Order of two Bloch levels at Γ in a square lattice with plane group p4mm

A particle in the infinite continuum has H = −∇² + V, with

V = 0.3 C₁ − 0.3 C₂
C₁ = cos 2x + cos 2y
C₂ = cos 2x cos y + cos x cos 2y

Lengths are in units of a/2π and energies of (2πħ/a)²/2m, for a square of side a. Reciprocal vectors G = (h, j) have integer entries, and |G|² = h² + j².

At Bloch vector k = (0, 0), sector A is even under (x, y) → (−x, y), and odd under (y, x). Sector B is even under (y, x), and odd under (−x, −y). Bound their lowest levels, E_A and E_B, and Δ = E_B − E_A.

Bounds are rounded outwards (lower ones down, upper ones up). Percentages, and bounds on Δ for this V, come from the printed numbers.

Term by term V ≥ −(0.3×2 + 0.3×2) = −1.2, and subdividing the cell proves V ≥ v = −0.663.

Sector A has symmetrized waves of kinetic energy 1, 4, 5, …, of which nine are needed.

function | kinetic energy t | mean square
f₁ = cos x − cos y | 1 | 1
f₂ = cos 2x − cos 2y | 4 | 1
f₃ = cos 2x cos y − cos x cos 2y | 5 | 1/2
f₄ = cos 3x − cos 3y | 9 | 1
f₅ = cos 3x cos y − cos x cos 3y | 10 | 1/2
f₆ = cos 3x cos 2y − cos 2x cos 3y | 13 | 1/2
f₇ = cos 4x − cos 4y | 16 | 1
f₈ = cos 4x cos y − cos x cos 4y | 17 | 1/2
f₉ = cos 4x cos 2y − cos 2x cos 4y | 20 | 1/2

C₁f₁ = (1/2) f₁ − f₃ + (1/2) f₄
C₂f₁ = −(1/2) f₂ + (1/2) f₅
Vf₁ = 0.15 f₁ + 0.15 f₂ − 0.3 f₃ + 0.15 f₄ − 0.15 f₅
C₁f₃ = −(1/2) f₁ + (1/2) f₃ − (1/2) f₆ + (1/2) f₈
C₂f₃ = −(1/4) f₂ + (1/4) f₇ + (1/4) f₉
Vf₃ = −0.15 f₁ + 0.075 f₂ + 0.15 f₃ − 0.15 f₆ − 0.075 f₇ + 0.15 f₈ − 0.075 f₉

So f₁ has energy θ = 1 + 0.15 = 1.15, and squared couplings (after normalization) w₂ = 0.15² = 0.0225, w₃ = 0.3²/2 = 0.045, w₄ = 0.15² = 0.0225 and w₅ = 0.15²/2 = 0.01125. Orthogonal to f₁ and f₃, H ≥ t + v ≥ 4 − 0.663 = 3.337. So E = 1.1233 is a lower bound if the Schur complement of H − E on f₁ and f₃ is nonnegative. Each other function lowers that by at most the product of its couplings over t + v − E, which leaves [[a, b], [b, c]], with
a = 0.0267 − 0.0225/2.2137 − 0.0225/7.2137 − 0.01125/8.2137 ≥ 0.01204
c = 2.01335 − 0.005625/2.2137 − 0.01125/11.2137 − 0.005625/14.2137 − 0.01125/15.2137 − 0.0028125/18.2137 ≥ 2.00851
|b| = |−0.15 − 0.01125/2.2137| ≤ 0.15509
As a > 0 and ac ≥ b², E_A ≥ 1.1233. From above, f₁ + u f₃ has energy (1.15 − 0.3 u + 2.575 u²)/(1 + 0.5 u²), and u = 0.075 gives E_A ≤ 1.1388.

Sector B starts at t = 1, 2, 4, …, of which nine are needed.

function | t | mean square
g₁ = sin x + sin y | 1 | 1
g₂ = sin(x + y) | 2 | 1/2
g₃ = sin(2x + y) + sin(x + 2y) | 5 | 1
g₄ = sin(2x − y) − sin(x − 2y) | 5 | 1
g₅ = sin(2x + 2y) | 8 | 1/2
g₆ = sin 3x + sin 3y | 9 | 1
g₇ = sin(3x + y) + sin(x + 3y) | 10 | 1
g₈ = sin(3x − y) − sin(x − 3y) | 10 | 1
g₉ = sin(3x + 2y) + sin(2x + 3y) | 13 | 1

C₁g₁ = −(1/2) g₁ + (1/2) g₃ − (1/2) g₄ + (1/2) g₆
C₂g₁ = −(1/2) g₂ + (1/2) g₅ + (1/4) g₇ + (1/4) g₈
Vg₁ = −0.15 g₁ + 0.15 g₂ + 0.15 g₃ − 0.15 g₄ − 0.15 g₅ + 0.15 g₆ − 0.075 g₇ − 0.075 g₈
C₁g₂ = (1/2) g₇
C₂g₂ = −(1/4) g₁ + (1/4) g₄ + (1/4) g₆ + (1/4) g₉
Vg₂ = 0.075 g₁ − 0.075 g₄ − 0.075 g₆ + 0.15 g₇ − 0.075 g₉

Here θ = 1 − 0.15 = 0.85, and w₂ = 0.15²/2 = 0.01125, w₃ = 0.15² = 0.0225, w₄ = 0.15² = 0.0225, w₅ = 0.15²/2 = 0.01125, w₆ = 0.15² = 0.0225, w₇ = 0.075² = 0.005625 and w₈ = 0.075² = 0.005625. Keeping g₁ and g₂, with E = 0.8216 below 4 − 0.663:
a = 0.0284 − 0.045/3.5154 − 0.01125/6.5154 − 0.0225/7.5154 − 0.01125/8.5154 ≥ 0.00955
c = 0.5892 − 0.005625/3.5154 − 0.005625/7.5154 − 0.0225/8.5154 − 0.005625/11.5154 ≥ 0.58372
|b| = |0.075 − 0.01125/3.5154 + 0.01125/7.5154 + 0.01125/8.5154| ≤ 0.07462
As a > 0 and ac ≥ b², E_B ≥ 0.8216. From above, g₁ + u g₂ has energy (0.85 + 0.15 u + u²)/(1 + 0.5 u²), and u = −0.13 gives E_B ≤ 0.8403.

So far −0.3172 ≤ Δ ≤ −0.283, which already puts B lower. Now let P project on a sector's n functions of least kinetic energy, listed above or not. Ritz's upper bound ignores the rest. Schur's lower bound keeps the couplings to them, but lowers V to −0.663 among them. Aronszajn's lowers W = V + 0.663 ≥ 0 to WP(PWP)⁻¹PW, and also bounds the second level, which Temple's inequality needs.

sector | n | Ritz (upper) | Schur | Aronszajn | Temple | (upper − best lower)/splitting | time
A | 1 | 1.150 | 1.121 | 1.122 | 1.104 | 9.3% | 3 ms
A | 3 | 1.1304 | 1.1258 | 1.1258 | 1.1185 | 1.5% | 3 ms
A | 7 | 1.126265 | 1.126251 | 1.126251 | 1.126193 | 0.0046% | 3 ms
A | 16 | 1.12625205 | 1.12625204 | 1.12625204 | 1.12625204 | 3.3×10⁻⁶% | 3 ms
B | 1 | 0.850 | 0.809 | 0.812 | 0.657 | 13% | 3 ms
B | 3 | 0.841 | 0.821 | 0.822 | 0.759 | 6.3% | 3 ms
B | 7 | 0.8253 | 0.8236 | 0.8237 | 0.8135 | 0.53% | 3 ms
B | 17 | 0.8238230 | 0.8238213 | 0.8238213 | 0.8237901 | 0.00056% | 4 ms

Hence −0.30243075 ≤ Δ ≤ −0.30242904, and B is lower. Among all the levels at this k (uncertified), E_A is band 5 and E_B is shared by bands 2 and 3.

First-order perturbation theory gives Δ = −0.3. Second order gives 1.15 − 0.0225/3 − 0.045/4 − 0.0225/8 − 0.01125/9 ≈ 1.12719 for A, which is provably too high, by about 0.31% of |Δ|. For B it gives 0.85 − 0.01125/1 − 0.045/4 − 0.01125/7 − 0.0225/8 − 0.01125/9 ≈ 0.82183, which is provably too low, by about 0.66% of |Δ|.

With λV in place of V, the two unrounded second-order sums predict Δ ≈ −0.3 λ − 0.005357 λ².

λ | predicted | certified Δ
−1 | 0.295 | [0.291, 0.292]
0.25 | −0.0753 | [−0.0753, −0.0752]
0.5 | −0.151 | [−0.151, −0.150]
1 | −0.305 | [−0.303, −0.302]
2 | −0.621 | [−0.600, −0.599]
4 | −1.29 | [−1.14, −1.13]